Young-diagram inequalities for the SU(3) comb

For each n ∈ ℤ, the sites aₙ and bₙ have three states (colours), P swaps two sites, and

H = Σₙ [−2 P(aₙ, aₙ₊₁) + 3 P(aₙ, bₙ)].

Bound the ground-state energy per cell, e, in exact rationals.

Bounds and percentage ranges are rounded outwards (lower ends down, upper ends up). The gap and percentages come from the printed bounds.

Averaged over n, let x = ⟨P(aₙ, aₙ₊₁)⟩ and y = ⟨P(aₙ, bₙ)⟩, so that e = −2x + 3y. A block here is two groups of sites, with one coupling inside each and one between them. The sum P(A) of all swaps in a group equals Σ(column − row) over the boxes of its Young diagram, which has at most three rows and is written by row lengths. The swaps across are P(A; B) = P(A ∪ B) − P(A) − P(B), and α⊗β → γ gives the diagrams of A, B and A ∪ B. A block's lowest level is a linear inequality on the means, and a linear program combines these.

Single bonds give x ≤ 1 and y ≥ −1, so e ≥ −2 − 3 = −5. Such blocks of three, four, five or six gain nothing in x and y alone.

All two-group blocks of up to six among seven consecutive sites (ordered a₁, b₁, a₂, …), with 10 unknowns, stay at −5.

From above, take products of antisymmetrized blocks. A swap is −1 inside one, and between blocks its mean is the chance of equal colours. Periods of 1, 2, 3 and 4 cells were searched.
- Single sites, repeated every cell: give colour 1 to a₁ and colour 2 to b₁. Then x = 1 and y = 0, so e ≤ −2.
- Pairs, repeated every cell: antisymmetrize a₁b₁ in colours {1, 2}. Then x = 1/2 and y = −1, so e ≤ −4.
- Up to three sites: nothing lower was found.

Numerically, weighted clusters of 9 sites certify e ≥ −4.2118 (3 s), and a matrix-product state of bond dimension 32 certifies e ≤ −4.2097 (0.9 s). The gap between the rational bounds −5 and −4 is 1.00, about 22% of the best upper bound's depth below the infinite-temperature energy of 1/3. By the numerical bounds, the rational lower bound's own error is 78 to 80% of that gap.

The matrix-product state has x = 0.6912 and y = −0.9424 (uncertified). Its excess over −5 is the sum of each inequality's slack times its multiplier:

inequality | slack | multiplier | product
x ≤ 1 | 0.3088 | 2 | 0.6176
y ≥ −1 | 0.0576 | 3 | 0.1728

These products, from the rounded means, add up to 0.7904.